Relaxation rate of a birth–death process with stimulated and spontaneous emission

A count n = 0, 1, 2, … rises by one at rate b(n) = 4n²/(n² + 16) + 4(n + 1) (cooperative self-activation + stimulated and spontaneous emission) and falls by one at rate d(n) = 0.02n(n − 1)(n − 2) + 0.25n(n + 2) (three-body loss + recombination with an excess partner). Bound the generator's gap Δ, with no cut-off on n.

Bounds are rounded outwards (lower ones down, upper ones up), and the constant B in Hardy's inequality is rounded up. Percentages come from the printed bounds.

For any observable f, the differences f(n+1) − f(n) decay under a tridiagonal matrix whose row n is −d(n), a(n) = b(n) + d(n+1), −b(n+1). Constants drop out, so its lowest level is Δ. A positive trial vector with successive ratios v(n) gives Chen's Barta-type bound Δ ≥ inf κ(n), κ = a(n) − d(n)/v(n−1) − b(n+1)v(n).
With v = 1, κ = (6n⁶ + 56n⁵ − 39n⁴ + 994n³ − 7685n² − 11232n − 94800)/[100(n² + 2n + 17)(n² + 16)], and runs −237/68, −3.31, −2.77, −1.95, −0.969, 0.120, …. Its least value is at n = 0, and gives no bound.

From π(n+1)/π(n) = b(n)/d(n+1), the equilibrium π runs 0.000082, 0.00044, 0.0018, 0.0059, 0.0160, 0.0354, 0.0649, 0.1002, 0.1313, 0.1477, 0.1442, 0.1232, 0.0928, 0.0621, 0.0372, 0.0200, 0.0097, 0.0043, …, with median 9. Hardy's inequality gives Δ ≥ 1/(4B), where B is the largest product of a tail's probability and the resistance Σ1/(πb) between it and the median. From the unrounded π, the largest on each side are 0.0000818 × 3391 for n ≤ 0 and 0.352 × 0.302 for n ≥ 11. So Δ ≥ 1/(4 × 0.278) ≥ 0.899.

To force κ ≥ x, take p(n) = b(n+1)v(n) from the pivots p(n) = a(n) − x − b(n)d(n)/p(n−1). Long values of b, d and a are shown to five digits, but used unrounded:
n | b | d | a | p at x = 3.14, rounded down | at 3.15, up
0 | 4 | 0 | 4.75 | 1.61 | 1.6
1 | 140/17 | 0.75 | 174/17 | 3.258 | 3.225
2 | 12.8 | 2 | 16.67 | 5.672 | 5.583
3 | 17.44 | 3.87 | 23.92 | 8.88 | 8.682
4 | 22 | 6.48 | 31.95 | 12.75 | 12.38
5 | 1084/41 | 9.95 | 8372/205 | 17.06 | 16.44
6 | 400/13 | 14.4 | 50.719 | 21.6 | 20.62
7 | 2276/65 | 19.95 | 61.735 | 26.25 | 24.71
8 | 39.2 | 26.72 | 74.03 | 30.98 | 28.5
9 | 4204/97 | 34.83 | 87.740 | 35.87 | 31.63
10 | 1376/29 | 44.4 | 103.00 | 41.12 | 33.25
11 | 7060/137 | 55.55 | 119.93 | 47.17 | 30.69
12 | 55.6 | 68.4 | 138.67 | 54.9 | 11.61
13 | 59.654 | 83.07 | 159.33 | 65.93 | −270.6
14 | 3376/53 | 99.68 | 182.05 | – | –
As p(13) ≥ b(14), continue with v = 1. Then κ(14 + j) − 3.14 ≥ (6j⁶ + 560j⁵ + 21207j⁴ + 419638j³ + 4576277j² + 25932228j + 58723476)/[100(j² + 28j + 212)(j² + 30j + 241)] ≥ 0, so Δ ≥ 3.14. The pivot −270.6 shows that a finite block has a level at or below 3.15, so Δ ≤ 3.15.

The same two tests, with x optimized:
pivots kept | tail v | Δ ≥ | Δ ≤ | width over the best upper bound | seconds
3 | 1 | none | 3.48 | – | 0.2
6 | 1 | none | 3.227 | – | 0.2
9 | 1 | 2.28 | 3.176 | 28% | 0.2
11 | 1 | 3.084 | 3.161 | 2.4% | 0.2
14 | 1 | 3.1414 | 3.1477 | 0.20% | 0.2
17 | 1 | 3.14403 | 3.14450 | 0.015% | 0.2
20 | 1 | 3.14415 | 3.14418 | <0.001% | 0.2

So 3.14415 ≤ Δ ≤ 3.14418, a width of under 0.001% of the upper bound. Hardy reaches 29% of that bound. The test function n has ⟨b⟩/Var n ≈ 45.5/7.23, about 2.00 times that bound (uncertified).